18 free fermions in a polyomino of 14 squares

· · · A ·
B C D E F
G H I J ·
K L M · ·
· N · · ·

A to N are unit squares. Spinless fermions fill the lowest 18 levels λₙ of the continuum −∇² in their union, which has hard walls. Bound each level and the total energy. How evenly do they spread?

Bounds are rounded outwards (lower ones down, upper ones up). Gaps and percentages come from the printed bounds.

With area 14, the Li–Yau bound on the sum is 2π×18²/14 ≥ 145.4. Cutting the region into rectangles, and freeing each side that isn't entirely wall, lowers every level. A rectangle's levels are π² times the sum of (half-waves/length)² along x and y:

piece | size | hard on | levels/π²
A | 1×1 | left, right, top | 1 + (1/2)² = 5/4; too high: 1 + (3/2)² = 13/4
BCDGHIKLM | 3×3 | left, top | (1/6)² + (1/6)² = 1/18; (1/6)² + (1/2)² = 5/18; (1/2)² + (1/6)² = 5/18; (1/2)² + (1/2)² = 1/2; (1/6)² + (5/6)² = 13/18; (5/6)² + (1/6)² = 13/18; (1/2)² + (5/6)² = 17/18; (5/6)² + (1/2)² = 17/18; (1/6)² + (7/6)² = 25/18; (5/6)² + (5/6)² = 25/18; (7/6)² + (1/6)² = 25/18; too high: (1/2)² + (7/6)² = 29/18
EJ | 1×2 | bottom | 0 + (1/4)² = 1/16; 0 + (3/4)² = 9/16; 1 + (1/4)² = 17/16; 0 + (5/4)² = 25/16; 1 + (3/4)² = 25/16; too high: 1 + (5/4)² = 41/16
F | 1×1 | right, bottom, top | (1/2)² + 1 = 5/4; too high: (3/2)² + 1 = 13/4
N | 1×1 | left, right, bottom | 1 + (1/2)² = 5/4; too high: 1 + (3/2)² = 13/4

Hard partitions raise every level:

piece | size | levels/π²
AEJ | 1×3 | 1 + (1/3)² = 10/9; 1 + (2/3)² = 13/9; 1 + 1 = 2; too high: 1 + (4/3)² = 25/9
BCDGHIKLM | 3×3 | (1/3)² + (1/3)² = 2/9; (1/3)² + (2/3)² = 5/9; (2/3)² + (1/3)² = 5/9; (2/3)² + (2/3)² = 8/9; (1/3)² + 1 = 10/9; 1 + (1/3)² = 10/9; (2/3)² + 1 = 13/9; 1 + (2/3)² = 13/9; (1/3)² + (4/3)² = 17/9; (4/3)² + (1/3)² = 17/9; 1 + 1 = 2; (2/3)² + (4/3)² = 20/9; (4/3)² + (2/3)² = 20/9; too high: 1 + (4/3)² = 25/9
F, N | 1×1 | 1 + 1 = 2; too high: 1 + 2² = 5

Crouzeix–Raviart levels μₙ on triangles of diameter at most h give 1/λₙ ≤ 1/μₙ + (0.1893h)² (Liu). This proves λ₂₂ ≥ 25.2, which lets the Lehmann–Goerisch method turn 21 piecewise polynomial Ritz functions into lower bounds. Level by level, there are four lower bounds and two upper ones:

n | ≥ cut | ≥ enclosing 5×5 box | ≥ Liu | ≥ Lehmann | ≤ Ritz | ≤ partitioned
1 | 0.54 | 0.78 | 1.85 | 1.86960 | 1.86961 | 2.20
2 | 0.61 | 1.97 | 3.77 | 3.81125 | 3.81127 | 5.49
3 | 2.74 | 1.97 | 5.05 | 5.09550 | 5.09552 | 5.49
4 | 2.74 | 3.15 | 6.05 | 6.13116 | 6.13119 | 8.78
5 | 4.93 | 3.94 | 8.48 | 8.58088 | 8.58090 | 10.97
6 | 5.55 | 3.94 | 8.77 | 8.89424 | 8.89430 | 10.97
7 | 7.12 | 5.13 | 9.64 | 9.78446 | 9.78452 | 10.97
8 | 7.12 | 5.13 | 11.53 | 11.67263 | 11.67269 | 14.26
9 | 9.32 | 6.71 | 12.43 | 12.62281 | 12.62288 | 14.26
10 | 9.32 | 6.71 | 13.47 | 13.67184 | 13.67193 | 14.26
11 | 10.48 | 7.10 | 14.14 | 14.37437 | 14.37447 | 18.65
12 | 12.33 | 7.89 | 14.56 | 14.80792 | 14.80802 | 18.65
13 | 12.33 | 7.89 | 16.35 | 16.63721 | 16.63733 | 19.74
14 | 12.33 | 9.86 | 17.10 | 17.36395 | 17.36432 | 19.74
15 | 13.70 | 9.86 | 18.47 | 18.75773 | 18.75830 | 19.74
16 | 13.70 | 10.26 | 19.35 | 19.73919 | 19.73922 | 19.74
17 | 13.70 | 10.26 | 19.94 | 20.34931 | 20.35022 | 21.94
18 | 15.42 | 11.44 | 20.87 | 21.28221 | 21.28358 | 21.94

Below, bracketing sums the cut and partitioned columns, and the finer Liu row and the last row sum theirs. The other rows are separate runs. Rows with a polynomial degree use Lehmann–Goerisch and Ritz, on meshes that are plain or graded towards the re-entrant corners. Liu's totals are compared with the last upper bound.

method | size | total ≥ | total ≤ | gap/upper | time
bracketing | 5 and 4 pieces | 153 | 258 | 41% | –
Liu, h = 0.50 | 316 edges | 182.6 | – | 19% | 30 ms
Liu, h = 0.13 | 5296 edges | 221.8 | – | 1.6% | 0.5 s
degree 2 | 93 functions | no bound, as Ritz value 21 is 28.40 | 245.9 | – | 5 ms
degree 3 | 223 functions | 213 | 227 | 6.2% | 20 ms
degree 3, graded | 835 functions | 220.6 | 226.0 | 2.4% | 50 ms
degree 5, graded | 4131 functions | 225.4462 | 225.4503 | 0.0018% | 0.3 s

A uniform gas would have 1.29 particles per unit area. The trial determinant has these densities, uncertified:

   ·    ·    · 0.84    ·
1.08 1.39 1.43 1.51 0.89
1.42 1.81 1.76 1.02    ·
1.11 1.68 1.16    ·    ·
   · 0.90    ·    ·    ·